Do the charges −1, −1.05 and 1 bind at masses 1, 0.9 and 4?

In the 3D continuum (ħ = 1), three particles with masses 1, 0.9 and 4 and charges −1, −1.05 and 1 have
H = p₁²/2 + 5p₂²/9 + p₃²/8 + 1.05/r₁₂ − 1/r₁₃ − 1.05/r₂₃.
E is the bottom of the spectrum at zero total momentum.

Final and intermediate bounds are rounded outwards (lower ones down, upper ones up), with their coefficients rounded in the safe direction and the masses around a fixed centre up. Percentages come from the printed numbers.

1. The threshold. The atom 13 has reduced mass 0.8 and energy −0.4 and the atom 23 has reduced mass 36/49 and energy −0.405, so binding means E < −0.405. Far away, particle 1 feels 1/(20r), so any binding has to come from short distances.

2. One exponential. Any state's mean energy bounds E from above. Put r₁₂ = x + y, r₁₃ = x + z, r₂₃ = y + z, with volume r₁₂r₁₃r₂₃ dx dy dz. For the weight exp(−αx − βy − γz), let Π = αβγ. In units of 1/Π³, the overlap (the integral of 1) is 2(α + β + γ)(αβ + αγ + βγ) − 4Π, and the integral of 1/r₁₂ is 2α²β² + (α + β + γ)Π. By parts, ψ = e^(−F) has ⟨p²⟩ = ⟨∇²F⟩/2. Between two exponentials with exponents a, b and a′, b′ at a particle, its p² gives (a + b)(a′ + b′) − (ab′ + a′b)(1 − cos θ), with θ the angle there, and the integral of 1 − cos θ₁ is 4α²(β + γ). Take ψ = exp(−r₁₃/2 − 13r₂₃/2).
ψ² has (α, β, γ) = (1, 13, 14), Π = 182 and overlap 2·28·209 − 4·182 = 10976. 1/r₁₂ gives 2·13² + 5096 = 5434, 1/r₁₃ gives 2·14² + 5096 = 5488 and 1/r₂₃ gives 2·182² + 5096 = 71344.
Then p₁² gives (1/2)·5488 = 2744, p₂² gives (13/2)·71344 = 463736 and p₃² gives (1/2)·5488 + (13/2)·71344 = 466480. The kinetic energy is (1/2)·2744 + (5/9)·463736 + (1/8)·466480 = 2855818/9 and the net attraction is −1.05·5434 + 5488 + 1.05·71344 = 149387/2.
Multiplying the exponents by λ gives ⟨H⟩ ≤ 28.9098λ² − 6.80516λ. At λ ≈ 0.1177, E ≤ −6.80516²/(4·28.9098) ≤ −0.40047. That is 1.1% above −0.405.

3. Two exponentials. Take ψ = φ + 0.9χ, with φ = exp(r₁₂ − 10r₁₃ − 4r₂₃) and χ = exp(r₁₂ − 4r₁₃ − 10r₂₃).
φ² has (α, β, γ) = (18, 6, 28), Π = 3024 and overlap 2·52·780 − 4·3024 = 69024. 1/r₁₂ gives 2·108² + 157248 = 180576, 1/r₁₃ gives 2·504² + 157248 = 665280 and 1/r₂₃ gives 2·168² + 157248 = 213696.
Then p₁² gives −180576 + 10·665280 = 6472224, p₂² gives −180576 + 4·213696 = 674208 and p₃² gives 10·665280 + 4·213696 = 7507584. The kinetic energy is (1/2)·6472224 + (5/9)·674208 + (1/8)·7507584 = 4549120 and the net attraction is −1.05·180576 + 665280 + 1.05·213696 = 700056.
φχ has (α, β, γ) = (12, 12, 28), Π = 4032 and overlap 2·52·816 − 4·4032 = 68736. 1/r₁₂ gives 2·144² + 209664 = 251136, 1/r₁₃ gives 2·336² + 209664 = 435456 and 1/r₂₃ gives 2·336² + 209664 = 435456. The three 1 − cos θ give 23040, 23040 and 75264.
Then p₁² gives 27·68736 + 14·23040 = 2178432, p₂² gives 27·68736 + 14·23040 = 2178432 and p₃² gives 196·68736 − 116·75264 = 4741632. The kinetic energy is (1/2)·2178432 + (5/9)·2178432 + (1/8)·4741632 = 2892160 and the net attraction is −1.05·251136 + 435456 + 1.05·435456 = 628992.
χ² has (α, β, γ) = (6, 18, 28), Π = 3024 and overlap 2·52·780 − 4·3024 = 69024. 1/r₁₂ gives 2·108² + 157248 = 180576, 1/r₁₃ gives 2·168² + 157248 = 213696 and 1/r₂₃ gives 2·504² + 157248 = 665280.
Then p₁² gives −180576 + 4·213696 = 674208, p₂² gives −180576 + 10·665280 = 6472224 and p₃² gives 4·213696 + 10·665280 = 7507584. The kinetic energy is (1/2)·674208 + (5/9)·6472224 + (1/8)·7507584 = 4871232 and the net attraction is −1.05·180576 + 213696 + 1.05·665280 = 722635.2.
Relative to φ², the other two have the weights 1.8·(3/4)³ = 0.759375 and 0.81·1³ = 0.81. The sums are about 177129.8 for the norm, 10691050 for the kinetic energy and 1763031 for the attraction.
Multiplying the exponents by λ gives ⟨H⟩ ≤ 60.3572λ² − 9.95332λ. At λ ≈ 0.08245, E ≤ −9.95332²/(4·60.3572) ≤ −0.41034.

4. Bazley's lower bound. Since p₃² = (p₁ + p₂)² = 0.016p₁² − 2p₂²/123 + (125/123)(0.984p₁ + p₂)², the kinetic energy is at least that of masses 0.997 and 0.904 around a fixed centre. Without 1.05/r₁₂ the ground state is exp(−0.997r₁₃ − 0.9492r₂₃), at −0.4985 − 0.49833 = −0.99683, and the next level is 0.3737475 higher. The bare ground state has ⟨r₁₂⟩ = 3/1.994 + 3/1.8984 − (3·0.997² + 7·0.997·0.9492 + 3·0.9492²)/(2·1.9462³) ≤ 2.250, so by Cauchy–Schwarz 1.05/r₁₂ is at least 1.05/2.250 times its projector. That lifts this one state and leaves the next level where it is.
E ≥ −0.99683 + min(1.05/2.250, 0.3737475) ≥ −0.62309.

Result: −0.62309 ≤ E ≤ −0.41034. The system is bound by at least 0.41034 − 0.405 = 0.00534, or about 1.3% of the atom's binding energy, which step 2's state missed. A large basis gives −0.41555 (uncertified), so the proof finds about 51% of the binding.
Step 3's state has ⟨1/r₁₂⟩ ≤ 0.241, ⟨1/r₁₃⟩ ≈ 0.544 and ⟨1/r₂₃⟩ ≈ 0.504. So it stays below −0.405 while the coefficient of 1/r₁₂ is under 1.05 + 0.00534/0.241 ≥ 1.072.

Second case. Three particles with masses 1, 0.9 and 4 and charges −1, −1.1 and 1 have
H = p₁²/2 + 5p₂²/9 + p₃²/8 + 1.1/r₁₂ − 1/r₁₃ − 1.1/r₂₃.

1. The threshold. The atom 13 has reduced mass 0.8 and energy −0.4 and the atom 23 has reduced mass 36/49 and energy −1089/2450, so binding means E < −1089/2450 ≈ −0.44449. Far away, particle 1 feels 1/(10r), so any binding has to come from short distances.

2. One exponential. Take ψ = exp(−r₁₃/2 − 13r₂₃/2).
ψ² has (α, β, γ) = (1, 13, 14), Π = 182 and overlap 2·28·209 − 4·182 = 10976. 1/r₁₂ gives 2·13² + 5096 = 5434, 1/r₁₃ gives 2·14² + 5096 = 5488 and 1/r₂₃ gives 2·182² + 5096 = 71344.
Then p₁² gives (1/2)·5488 = 2744, p₂² gives (13/2)·71344 = 463736 and p₃² gives (1/2)·5488 + (13/2)·71344 = 466480. The kinetic energy is (1/2)·2744 + (5/9)·463736 + (1/8)·466480 = 2855818/9 and the net attraction is −1.1·5434 + 5488 + 1.1·71344 = 77989.
Multiplying the exponents by λ gives ⟨H⟩ ≤ 28.9098λ² − 7.10541λ. At λ ≈ 0.1229, E ≤ −7.10541²/(4·28.9098) ≤ −0.43658. That is 1.8% above −1089/2450.

3. Two exponentials. Take ψ = φ + χ, with φ = exp(−r₁₃ − 14r₂₃) and χ = exp(−12r₁₃ − 4r₂₃).
φ² has (α, β, γ) = (2, 28, 30), Π = 1680 and overlap 2·60·956 − 4·1680 = 108000. 1/r₁₂ gives 2·56² + 100800 = 107072, 1/r₁₃ gives 2·60² + 100800 = 108000 and 1/r₂₃ gives 2·840² + 100800 = 1512000.
Then p₁² gives 108000, p₂² gives 14·1512000 = 21168000 and p₃² gives 108000 + 14·1512000 = 21276000. The kinetic energy is (1/2)·108000 + (5/9)·21168000 + (1/8)·21276000 = 14473500 and the net attraction is −1.1·107072 + 108000 + 1.1·1512000 = 1653420.8.
φχ has (α, β, γ) = (13, 18, 31), Π = 7254 and overlap 2·62·1195 − 4·7254 = 119164. 1/r₁₂ gives 2·234² + 449748 = 559260, 1/r₁₃ gives 2·403² + 449748 = 774566 and 1/r₂₃ gives 2·558² + 449748 = 1072476. The three 1 − cos θ give 33124, 57024 and 119164.
Then p₁² gives 12·119164 = 1429968, p₂² gives 56·119164 = 6673184 and p₃² gives 240·119164 − 172·119164 = 8103152. The kinetic energy is (1/2)·1429968 + (5/9)·6673184 + (1/8)·8103152 = 48916822/9 and the net attraction is −1.1·559260 + 774566 + 1.1·1072476 = 1339103.6.
χ² has (α, β, γ) = (24, 8, 32), Π = 6144 and overlap 2·64·1216 − 4·6144 = 131072. 1/r₁₂ gives 2·192² + 393216 = 466944, 1/r₁₃ gives 2·768² + 393216 = 1572864 and 1/r₂₃ gives 2·256² + 393216 = 524288.
Then p₁² gives 12·1572864 = 18874368, p₂² gives 4·524288 = 2097152 and p₃² gives 12·1572864 + 4·524288 = 20971520. The kinetic energy is (1/2)·18874368 + (5/9)·2097152 + (1/8)·20971520 = 119013376/9 and the net attraction is −1.1·466944 + 1572864 + 1.1·524288 = 1635942.4.
Relative to φ², the other two have the weights 2·(280/1209)³ ≈ 0.02484421 and (35/128)³ ≈ 0.02044439. The sums are about 113640.2 for the norm, 14878880 for the kinetic energy and 1720136 for the attraction.
Multiplying the exponents by λ gives ⟨H⟩ ≤ 130.930λ² − 15.1366λ. At λ ≈ 0.05780, E ≤ −15.1366²/(4·130.930) ≤ −0.43747.

4. Bazley's lower bound. Since p₃² = (p₁ + p₂)² = −0.19p₁² + 19p₂²/119 + (100/119)(1.19p₁ + p₂)², the kinetic energy is at least that of masses 1.05 and 0.869 around a fixed centre. Without 1.1/r₁₂ the ground state is exp(−1.05r₁₃ − 0.9559r₂₃), at −0.525 − 0.525745 = −1.050745, and the next level is 0.39375 higher. The bare ground state has ⟨r₁₂⟩ = 3/2.1 + 3/1.9118 − (3·1.05² + 7·1.05·0.9559 + 3·0.9559²)/(2·2.0059³) ≤ 2.188, so by Cauchy–Schwarz 1.1/r₁₂ is at least 1.1/2.188 times its projector.
E ≥ −1.050745 + min(1.1/2.188, 0.39375) ≥ −0.65700.

Result: −0.65700 ≤ E ≤ −1089/2450, the threshold itself. The trial states reach only −0.43747, so they fail to prove binding. Their failure doesn't prove its absence.